Ground-state bootstrap of a Fermi–Pasta–Ulam–Tsingou chain with fixed ends

On the whole of ℝ³, with ħ = 1, H = ½(p_x² + p_y² + p_z²) + V and
  V = −0.5[x² + (y − x)² + (z − y)² + z²] + 0.5[x⁴ + (y − x)⁴ + (z − y)⁴ + z⁴] + 3x².
Bound the ground energy E₀ on both sides.

Bounds, including derived ones, are rounded outwards (lower ones down, upper ones up). Widths, growth factors and percentages come from the printed numbers, and keep two significant digits.

Expanded, V = x⁴ − 2x³y + 3x²y² − 2xy³ + y⁴ − 2y³z + 3y²z² − 2yz³ + z⁴ + 2x² + xy − y² + yz − z². The ground state is invariant under (x, y, z) → (−x, −y, −z). The partial derivatives of V are
  V_x = 4x³ − 6x²y + 6xy² − 2y³ + 4x + y
  V_y = −2x³ + 6x²y − 6xy² + 4y³ − 6y²z + 6yz² − 2z³ + x − 2y + z
  V_z = −2y³ + 6y²z − 6yz² + 4z³ + y − 2z
Stationarity, ⟨[H, O]⟩ = 0, gives
  O = xp_x: ⟨p_x²⟩ = 4⟨x⁴⟩ − 6⟨x³y⟩ + 6⟨x²y²⟩ − 2⟨xy³⟩ + 4⟨x²⟩ + ⟨xy⟩
  O = yp_y: ⟨p_y²⟩ = −2⟨x³y⟩ + 6⟨x²y²⟩ − 6⟨xy³⟩ + 4⟨y⁴⟩ − 6⟨y³z⟩ + 6⟨y²z²⟩ − 2⟨yz³⟩ + ⟨xy⟩ − 2⟨y²⟩ + ⟨yz⟩
  O = zp_z: ⟨p_z²⟩ = −2⟨y³z⟩ + 6⟨y²z²⟩ − 6⟨yz³⟩ + 4⟨z⁴⟩ + ⟨yz⟩ − 2⟨z²⟩
  O = xp_y − yp_x: −2⟨x⁴⟩ + 2⟨x³y⟩ − 2⟨xy³⟩ − 6⟨xy²z⟩ + 6⟨xyz²⟩ − 2⟨xz³⟩ + 2⟨y⁴⟩ + ⟨x²⟩ − 6⟨xy⟩ + ⟨xz⟩ − ⟨y²⟩ = 0
  O = xp_z − zp_x: −4⟨x³z⟩ + 6⟨x²yz⟩ − 2⟨xy³⟩ − 6⟨xyz²⟩ + 4⟨xz³⟩ + 2⟨y³z⟩ + ⟨xy⟩ − 6⟨xz⟩ − ⟨yz⟩ = 0
So E₀ = ⟨ε⟩, with ε = 3x⁴ − 6x³y + 9x²y² − 6xy³ + 3y⁴ − 6y³z + 9y²z² − 6yz³ + 3z⁴ + 4x² + 2xy − 2y² + 2yz − 2z².

Every state has ⟨O†O⟩ ≥ 0, and the ground state also has ⟨O†[H, O]⟩ ≥ 0, as O cannot lower its energy. For O = ∂_x + W, with a polynomial W, these are ⟨P⟩ ≥ 0 and ⟨N⟩ ≥ 0, where
  P = xV_x + W² − W_x, N = ½V_xx − 2WV_x + 0.5|∇W|², and likewise in the other variables.

From below:
  O = ∂_x + 2.3x − 0.2y: P₁ = 4x⁴ − 6x³y + 6x²y² − 2xy³ + 9.29x² + 0.08xy + 0.04y² − 2.3
  O = ∂_y − 0.2x + 1.1y − 0.3z: P₂ = −2x³y + 6x²y² − 6xy³ + 4y⁴ − 6y³z + 6y²z² − 2yz³ + 0.04x² + 0.56xy + 0.12xz − 0.79y² + 0.34yz + 0.09z² − 1.1
  O = ∂_z − 0.3y + z: P₃ = −2y³z + 6y²z² − 6yz³ + 4z⁴ + 0.09y² + 0.4yz − z² − 1
  ε − 0.5P₁ − 0.5P₂ − 0.5P₃ = x⁴ − 2x³y + 3x²y² − 2xy³ + y⁴ − 2y³z + 3y²z² − 2yz³ + z⁴ − 0.665x² + 1.68xy − 0.06xz − 1.67y² + 1.63yz − 1.545z² + 2.2
This equals 1.3 + vᵀGv, where the positive pivots of G's Gaussian elimination show that it is a sum of squares:
  v = (z², yz, y², xz, xy, x², 1), G = [1, −1, 0.67, 0, −0.22, −0.14, −0.7725; −1, 1.66, −1, 0.22, 0.09, 0.13, 0.815; 0.67, −1, 1, −0.09, −1, 0.34, −0.835; 0, 0.22, −0.09, 0.28, −0.13, 0, −0.03; −0.22, 0.09, −1, −0.13, 2.32, −1, 0.84; −0.14, 0.13, 0.34, 0, −1, 1, −0.3325; −0.7725, 0.815, −0.835, −0.03, 0.84, −0.3325, 0.9], pivots ≈ 1.0, 0.66, 0.39, 0.21, 0.058, 0.50, 0.022
Hence E₀ ≥ 1.3.

From above:
  O = ∂_x + 3.4x: N₄ = −27.2x⁴ + 40.8x³y − 40.8x²y² + 13.6xy³ − 21.2x² − 12.8xy + 3y² + 7.78
  O = ∂_y + 3.1y − 0.1z: N₅ = 12.4x³y − 0.4x³z − 37.2x²y² + 1.2x²yz + 37.2xy³ − 1.2xy²z − 24.8y⁴ + 38y³z − 38.4y²z² + 13.6yz³ − 0.4z⁴ + 3x² − 12.2xy + 0.2xz + 18.4y² − 12.6yz + 3.2z² + 3.81
  O = ∂_z − 0.1y + 3z: N₆ = −0.4y⁴ + 13.2y³z − 37.2y²z² + 36.8yz³ − 24z⁴ + 3.2y² − 12.4yz + 18z² + 3.505
  −ε − 0.16N₄ − 0.16N₅ − 0.14N₆ = 1.352x⁴ − 2.512x³y + 0.064x³z + 3.48x²y² − 0.192x²yz − 2.128xy³ + 0.192xy²z + 1.024y⁴ − 1.928y³z + 2.352y²z² − 1.328yz³ + 0.424z⁴ − 1.088x² + 2xy − 0.032xz − 1.872y² + 1.752yz − 1.032z² − 2.3451
This equals −3.36 + vᵀGv:
  v = (z², yz, y², xz, xy, x², 1), G = [0.424, −0.664, 0.47, 0, −0.15, −0.07, −0.516; −0.664, 1.412, −0.964, 0.15, 0.17, 0.01, 0.876; 0.47, −0.964, 1.024, −0.074, −1.064, 0.47, −0.936; 0, 0.15, −0.074, 0.14, −0.106, 0.032, −0.016; −0.15, 0.17, −1.064, −0.106, 2.54, −1.256, 1; −0.07, 0.01, 0.47, 0.032, −1.256, 1.352, −0.544; −0.516, 0.876, −0.936, −0.016, 1, −0.544, 1.0149], pivots ≈ 0.42, 0.37, 0.36, 0.079, 0.042, 0.62, 0.028
Hence E₀ ≤ 3.36.

Give weight 1 to x, y and z and weight 2 to each momentum. Both conditions, for all O up to a total weight, and stationarity, for products of two such O, form a semidefinite program in the moments. Its least and greatest ⟨H⟩ bound E₀, and its duals are checked exactly. The width between the bounds is relative to the zero-point energy, E₀ − min V ≈ 2.40.

constraints | free moments | lower | upper | width | seconds
⟨V⟩ with position moments only | 21 | −0.2695 | none | — | 0.02
weight 2, without ⟨O†[H, O]⟩ ≥ 0 | 18 | 1.39 | none | — | 0.02
weight 2 (13 operators) | 18 | 1.39 | 3.04 | 0.69 | 0.04
weight 3 (32 operators) | 52 | 2.1381 | 2.26 | 0.051 | 0.2
weight 4 (71 operators) | 109 | 2.147278 | 2.1494 | 8.8×10⁻⁴ | 2
weight 5 (140 operators) | 225 | 2.14735100 | 2.1473572 | 2.6×10⁻⁶ | 45

Trial states give E₀ ≤ 2.31 (Hartree product) and E₀ ≤ 2.14735130 (24 oscillator states a variable). The bootstrap's upper bound passes the first at weight 3.

With constraints left out at weight 4, each bound's distance from the opposite end of the best interval, [2.14735100, 2.14735130], grows by the factor in brackets:

restriction | lower | upper
no O above weight 2 mixes three variables | 2.14724 (×1.5) | 2.1497 (×1.1)
⟨O†O⟩ only without momenta | 1.86 (×3900) | 2.31 (×79)
⟨O†O⟩ only to weight 3 | 2.1405 (×93) | 2.187 (×19)
no O of weight 4 acts on x | 2.14651 (×11) | 2.170 (×11)
no O of weight 4 acts on y | 2.1444 (×40) | 2.200 (×26)

The same constraints bound other means. The further columns are uncertified.

mean of | certified at weight 4 | a loose optimum at weight 2, without ⟨O†[H, O]⟩ ≥ 0 | Hartree product state
x² | [0.18937, 0.18949] | 0.22 | 0.18
y² | [0.3556, 0.3573] | 0.54 | 0.26
z² | [0.3749, 0.3769] | 0.58 | 0.30
xy | [0.04439, 0.04469] | 0.046 | 0 within 10⁻⁴
yz | [0.1190, 0.1206] | 0.18 | 0 within 10⁻⁴
xz | [0.01975, 0.02008] | 0.024 | 0 within 10⁻⁴
x⁴ | [0.10473, 0.10486] | 0.051 | 0.095
p_x² | [1.37276, 1.37331] | 1.15 | 1.38

The covariance of x and y is in [0.04439, 0.04469], so they are correlated. The variance of y is at least 0.355, so the dipole sum rule makes its polarizability at least 4 × 0.355² ≥ 0.504. A Gaussian with variances 0.18, 0.25 and 0.29 gives E₀ ≤ 2.335, above the best upper bound by 7.8% of the zero-point energy.